¹⁰³Sb in the d5/2–g7/2 shell model with a Gaussian force

¹⁰³Sb is modelled as one proton and two neutrons outside an inert ¹⁰⁰Sn core, in the finite basis of the orbits 1d5/2 and 0g7/2 at ε = 0 and 0.2 MeV. They interact only through the force v exp(−r₁₂²/b²), for oscillator orbitals of length b, with v = −30, −30, 6 and 6 MeV in triplet-even, singlet-even, triplet-odd and singlet-odd states. Bound the ground-state energy E, the lowest of 137 levels.

Bounds are rounded outwards (lower ones down, upper ones up). Gaps come from the printed numbers.

Diagonal elements of the interaction V, in MeV:
d5/2–d5/2, J = 0…5: −1.39, −0.75, −0.44, −0.70, −0.17, −1.39
d5/2–g7/2, J = 1…6: −1.92, −1.07, −0.77, −0.62, −0.43, −0.80 (T = 0) and 0.31, 0.12, 0.06, −0.11, −0.04, −0.64 (T = 1)
g7/2–g7/2, J = 0…7: −1.10, −0.87, −0.49, −0.56, −0.20, −0.59, −0.05, −1.51
Between J = 0 pairs in d5/2, g7/2, V ≈ [−1.39, −0.51; −0.51, −1.10].

Average over all determinants of protons (d5/2)¹, neutrons (d5/2)². Pair counts times means of the unrounded V, isospin 0 then 1, are (7/6)·(−1.067) + (11/6)·(−0.340) for d5/2–d5/2. With Σε = 0, this centroid gives E ≤ −1.86.

H is the sum over 3 pairs of V + (ε₁ + ε₂)/2, whose lowest eigenvalues, with their (J, T), are at least −1.979 (1, 0), −1.716 (0, 1), −1.400 (5, 0) and −1.306 (7, 0). So E ≥ 3·(−1.979) ≥ −5.94.

Minimizing ⟨H⟩ over two-body density matrices that obey necessary conditions gives a lower bound. Coupled to good angular momentum, the matrix has 43 entries, with ⟨T²⟩ ≥ 3/4. D, Q and G require ⟨O†O⟩ ≥ 0 for O = aa, a†a† and a†a, and T1 and T2 require ⟨O†O + OO†⟩ ≥ 0 for a†a†a† and a†a†a, in blocks labelled by the rank and isospin of O. Where a row's optimum clearly violates a block not yet imposed, one is named.
conditions | blocks, largest size | E ≥ | gap | violated eigenvalue | time
D | 14, 3 | −5.55 | 95% | G(1, 0): −0.11 | 20 ms
DQ | 28, 3 | −5.55 | 95% | G(1, 0): −0.11 | 30 ms
DG | 30, 4 | −4.63 | 47% | T2(5/2, 1/2): −0.087 | 40 ms
DQG | 44, 4 | −4.63 | 47% | T2(5/2, 1/2): −0.087 | 40 ms
+T1 | 63, 17 | −4.63 | 47% | T2(5/2, 1/2): −0.087 | 0.1 s
+T2 | 84, 49 | −4.38 | 33% | – | 0.5 s
From above, Hartree–Fock (0.1 s) gives −2.88 and diagonalization (137 states, 20 ms) gives −3.75. So −4.38 ≤ E ≤ −3.75 MeV, with the lower bound from the +T2 row, whose own certificate isn't printed. Gaps to that upper bound are shares of 1.89 MeV, the trial state's gain below the centroid.

In the trial state, the DQG certificate's squares make up its gap of 0.88 MeV (G 66%, D 34%). Of its 16 G blocks, these matter most. Listed, from unrounded values, are the lowest eigenvalue at the DQ optimum, the MeV lost if the block is dropped, its squares' value in the trial state, and the main transitions in its leading square.
block | eigenvalue | loss | value | transitions
(5, 0) | −0.09 | 0.11 | 0.47 | 63% g7/2→d5/2, 15% d5/2→g7/2, 12% d5/2→d5/2
(1, 1) | −0.004 | 0.013 | 0.10 | 73% g7/2→g7/2, 26% d5/2→d5/2

The orbits' occupations (uncertified), and the number of pairs in the fullest J = 0 isotriplet, with I the total spin:
optimum | d5/2 | g7/2 | pairs | ⟨I²⟩
DQ | 1.79 | 1.21 | 1.50 | −31.7
DQG | 2.25 | 0.75 | 1.50 | 19.7
+T1 | 2.25 | 0.75 | 1.50 | 19.7
+T2 | 2.14 | 0.86 | 1.28 | 2.1
Hartree–Fock | 2.78 | 0.22 | 0.42 | 20.9
diagonalization | 2.47 | 0.53 | 0.95 | 8.8

Neighbouring nuclei, with the same H, have these two lower bounds and upper bound:
nucleus | DQG | +T2, proton number fixed exactly | E ≤
¹⁰²Sb | −1.88 | −1.88 | −1.87
¹⁰³Sb | −4.63 | −4.00 | −3.75
¹⁰⁴Sb | −6.90 | −5.65 | −4.75
¹⁰⁵Sb | −8.93 | −7.29 | −6.94
For ¹⁰³Sb itself, fixing the proton number sharpens the result to E ≥ −4.00 MeV. Removing a neutron from ¹⁰³Sb changes E by 1.87 to 2.13 MeV. E(¹⁰²Sb) + E(¹⁰⁴Sb) − 2E(¹⁰³Sb) is between −0.03 and 1.38, which leaves its sign open.